A stack of five layers of electrons

Fermions with the Coulomb interaction fill parallel planes, each with density 1/(πr_s²) and a neutralizing background in that plane, with no tunnelling. In Hartree units, we bound the ground-state energy per particle, ε, for d = 2, 5 and 10.

Layer | Height z | Charge | r_s | Flavours | Principal masses
1 | 0 | −1 | 3 | 2 | 1, 9
2 | d | −1 | 8 | 4 | 5
3 | 2d | −1 | 3 | 2 | 2, 10
4 | 3d | −1 | 8 | 1 | 1
5 | 4d | −1 | 6 | 2 | 2

Bounds on ε are rounded outwards (lower ones down, upper ones up). Gaps and the trial's gain come from the printed numbers.

A layer with ν flavours has kinetic energy at least t = 1/(ν m r_s²), and its Fermi sea has the exchange energy −8/(3π√ν r_s), with m the masses' geometric mean and exchange reduced by the ellipse. From above, each layer is independently a sea, a polarized sea or a crystal (a polarized determinant of Gaussians on a triangular lattice). Let x be its share of the particles.

Layer | Share x | t | Exchange | Best state | Kinetic | Potential
1 | 64/162 | 0.0185 | −0.186 | crystal | 0.0777 | −0.3056
2 | 9/162 | 0.000781 | −0.0531 | crystal | 0.0102 | −0.1301
3 | 64/162 | 0.0124 | −0.192 | crystal | 0.0577 | −0.3247
4 | 9/162 | 0.0156 | −0.106 | crystal | 0.0224 | −0.1179
5 | 16/162 | 0.00694 | −0.100 | crystal | 0.0240 | −0.1624
So Σxt = 0.0138 and ε ≤ −0.221.

From below (Onsager, Lieb–Narnhofer), smear each charge of layer i, and its background, over a ball of radius Rᵢ, and let zᵢⱼ be the layers' distances. By Newton's theorem that can only lower repulsion. The smeared energy is positive, once the self-energies 3x/(5R) are added. A sheet's potential is −2πn|z|, so unsmearing the backgrounds costs xᵢ⟨|zᵢⱼ + h − h′| − zᵢⱼ⟩/r_s,j² for each ordered pair of layers, h and h′ being heights in their balls. Within a layer that's 18xR/(35r_s²). For hollow shells 3/5 and 18/35 become 1/2 and 2/3.

d = 2 | 1 | 2 | 3 | 4 | 5
R | 3 | 2.9 | 2.9 | 3.3 | 4.2
R/r_s | 1.0 | 0.36 | 0.97 | 0.41 | 0.70
self-energy | 0.0790 | 0.0115 | 0.0817 | 0.0101 | 0.0141
own background | 0.0677 | 0.0013 | 0.0655 | 0.0015 | 0.0059
The overlap 3–4 (2.9 + 3.3 > 2) costs 0.0039, 1–2 (3 + 2.9 > 2) costs 0.0033, 2–3 (2.9 + 2.9 > 2) costs 0.0031, 4–5 (3.3 + 4.2 > 2) costs 0.0017 and 3–5 (2.9 + 4.2 > 4) costs 0.0011. The remaining overlaps 1–3, 1–4, 2–4 and 2–5 together cost 0.0009. So ε ≥ 0.0138 − 0.1964 − 0.1419 − 0.0140, which certifies −0.339.

d = 5 | 1 | 2 | 3 | 4 | 5
R | 3.2 | 4.9 | 3.2 | 5.1 | 5.9
R/r_s | 1.1 | 0.61 | 1.1 | 0.64 | 0.98
self-energy | 0.0741 | 0.0068 | 0.0741 | 0.0065 | 0.0100
own background | 0.0722 | 0.0022 | 0.0722 | 0.0023 | 0.0083
The overlap 4–5 (5.1 + 5.9 > 5) costs 0.0007, 3–4 (3.2 + 5.1 > 5) costs 0.0005, 1–2 (3.2 + 4.9 > 5) costs 0.0004 and 2–3 (4.9 + 3.2 > 5) costs 0.0004. So ε ≥ 0.0138 − 0.1715 − 0.1572 − 0.0020, which certifies −0.317.

d = 10 | 1 | 2 | 3 | 4 | 5
R | 3.2 | 8.4 | 3.2 | 8.1 | 6.4
R/r_s | 1.1 | 1.1 | 1.1 | 1.0 | 1.1
self-energy | 0.0741 | 0.0040 | 0.0741 | 0.0041 | 0.0093
own background | 0.0722 | 0.0038 | 0.0722 | 0.0036 | 0.0090
The overlaps 1–2, 2–3, 3–4 and 4–5 together cost less than 0.0001. So ε ≥ 0.0138 − 0.1656 − 0.1608 − 0.0001, which certifies −0.313.

ε ≥ | d = 2 | d = 5 | d = 10
equal shells | −0.356 (R = 2.4) | −0.338 (R = 2.8) | −0.337 (R = 2.9)
unequal shells | −0.354 | −0.330 | −0.326
unequal balls | −0.339 | −0.317 | −0.313
best gap/0.235, the trial's gain over Σxt | 50% | 41% | 39%